Lehmann's bounds on two ¹Σ⁺ levels of two electrons on charges 5/2 and 1 at R = 2.5 bohr

Two electrons move in the continuum around fixed point charges: X(1) and X(2) are a distance R apart, where R = 2.5. In atomic units Ĥ = h₁ + h₂ + 1/r₁₂, with h = −∇²/2 − (5/2)/r_X(1) − 1/r_X(2). Energies omit the Coulomb energy among the centres, (5/2)/2.5 = 1. The point group is C∞v, of whose rotations about the z axis only multiples of 45° are used to sort the states. In the sector ¹Σ⁺ (totally symmetric), the levels are E₀ ≤ E₁ ≤ …, with each multiplet counted once. Enclose the lowest few together.

Energy bounds are rounded outwards (lower ones and ρ down, upper ones up), and certified gaps are rounded up. The height above E₀ and its percentage come from the printed bounds.

The states of h below −0.297 are counted by the eigenvalues above 1 of its Birman–Schwinger kernel. Expanding that in 1300 Sturmians, with a bound on the rest, shows that eigenvalue number 31 is at most 0.97, so there are only 30: 10×σ + 6×π + 3×δ + φ. Gaussian orbitals |i⟩ approximate those, and 6×σ + 3×π + δ more allow for correlation. Bounds on their residuals prove h ≥ Σ eᵢ|i⟩⟨i| − 0.297(1 − P), where P projects on all 44. These are the main ones used below, with their radius about the centre of charge, their mean inverse distance from each kind of centre (which shows where they sit) and their e:

orbital | √⟨r²⟩ | ⟨1/r_X(1)⟩ | ⟨1/r_X(2)⟩ | e
1σ | 0.982 | 2.50 | 0.40 | −3.529
2σ | 1.89 | 0.55 | 1.02 | −1.529
3σ | 2.69 | 0.66 | 0.28 | −1.049
4σ | 2.5 | 0.55 | 0.67 | −0.871
5σ | 4.1 | 0.31 | 0.38 | −0.660
6σ | 5.4 | 0.31 | 0.18 | −0.517
7σ | 5.5 | 0.26 | 0.31 | −0.448

Without repulsion a configuration has its bare energy, the sum of its e. A state with an electron outside P is only known to lie above −3.529 − 0.297 = −3.826, a ceiling on every bound from these orbitals. Bazley's projection restores part of the repulsion: by Cauchy–Schwarz, 1/r₁₂ is at least the operator that is (Q r₁₂ Q)⁻¹ on a set Q of configurations and 0 elsewhere, so that replacement lowers every level.

Alone in Q, a configuration is lifted by 1/⟨r₁₂⟩, which is less than its true ⟨1/r₁₂⟩, while the others stay at their bare energies. The lowest few are:

sector | configuration | bare | ⟨r₁₂⟩ | bare + 1/⟨r₁₂⟩ | ⟨1/r₁₂⟩
¹Σ⁺ | (1σ)² | −3.529 − 3.529 = −7.058 | 0.8765 | −5.92 | 1.56
¹Σ⁺ | 1σ 2σ | −3.529 − 1.529 = −5.058 | 2.303 | −4.62 | 0.554
¹Σ⁺ | 1σ 3σ | −3.529 − 1.049 = −4.578 | 2.211 | −4.13 | 0.633
¹Σ⁺ | 1σ 4σ | −3.529 − 0.871 = −4.400 | 2.634 | −4.02 | 0.546
¹Σ⁺ | 1σ 5σ | −3.529 − 0.660 = −4.189 | 4.156 | −3.95 | 0.302
¹Σ⁺ | 1σ 6σ | −3.529 − 0.517 = −4.046 | 4.691 | −3.83 | 0.303
¹Σ⁺ | 1σ 7σ | −3.529 − 0.448 = −3.977 | 5.409 | −3.79 | 0.257

That projection supplies a ρ ≤ Eₙ. Take the lowest n Ritz functions ψ of K correlated Gaussians, with upper bounds λ and residuals r = (Ĥ − λ)ψ. If their matrix of (Ĥ − x)(Ĥ − ρ) has k negative eigenvalues, then at least k levels lie between x and ρ, so Eₙ₋ₖ > x. That is Lehmann's bound. Even with half its kinetic energy, h is certified to stay above −7.1. So with T the electrons' kinetic energy and any s > 0, Ĥ + c ≥ (T + s)/2 for c = 14.2 + s/2. Dividing the product by Ĥ + c gives a weighted bound, in which (ρ + c)μ takes the place of ‖r‖² when x is near λ, for a certified μ ≥ 2⟨r|(T + s)⁻¹|r⟩. For comparison, "one by one" estimates the gap from applying that to single functions from the top down, each taking as its ρ the better of the result for the level above and Bazley's bound on it.

¹Σ⁺ has 16·17/2 (σ⊗σ) + 9·10/2 (π⊗π) + 4·5/2 (δ⊗δ) + 1·2/2 (φ⊗φ) = 192 configurations. With Q made from the lowest orbitals:

orbitals | size of Q | E₀ ≥ | E₁ ≥ | E₂ ≥
1 | 1 | −5.918 | −5.058 | −4.578
2 | 3 | −5.909 | −4.613 | −4.578
4 | 4 | −5.906 | −4.613 | −4.578
5 | 7 | −5.888 | −4.611 | −4.400
8 | 13 | −5.881 | −4.602 | −4.189
13 | 22 | −5.878 | −4.596 | −4.108
18 | 47 | −5.871 | −4.594 | −4.103
30 | 83 | −5.868 | −4.593 | −4.101
37 | 134 | −5.840 | −4.583 | −4.090
44 | 192 | −5.730 | −4.571 | −4.072

Take n = 2, ρ = −4.072, s = 5 and c = 16.7. In brackets is each Ritz value's gap to its weighted lower bound, with both rounded outwards:

K | λ₀ | λ₁ | seconds
8 | −5.617 (0.774) | −4.511 (1.606) | 0.3
16 | −5.642 (0.131) | −4.549 (0.420) | 0.5
32 | −5.649 (0.017) | −4.558 (0.088) | 2.0
64 | −5.6498 (0.0019) | −4.5602 (0.0087) | 3.6
128 | −5.64997 (0.00013) | −4.56043 (0.00065) | 13
256 | −5.649977 (0.000014) | −4.560443 (0.000075) | 46

At K = 256, the certified gaps compare with the estimates from the matrix's diagonal alone:

level | ‖r‖²/(ρ − λ) | unweighted gap | μ(ρ + c)/(ρ − λ) | weighted gap | one by one
E₀ | 0.186/1.577977 ≈ 0.12 | 0.12 | 1.70×10⁻⁶·12.628/1.577977 ≈ 1.4×10⁻⁵ | 0.000014 | 1.9×10⁻⁵
E₁ | 0.187/0.488443 ≈ 0.38 | 0.39 | 2.84×10⁻⁶·12.628/0.488443 ≈ 7.3×10⁻⁵ | 0.000075 | 7.3×10⁻⁵

level | leading configurations (uncertified) | best enclosure | height above E₀
E₀ | (1σ)² 94% | [−5.649991, −5.649977] | —
E₁ | 1σ 2σ 91%, 1σ 4σ 5% | [−4.560518, −4.560443] | [1.089459, 1.089548] (±0.0041%)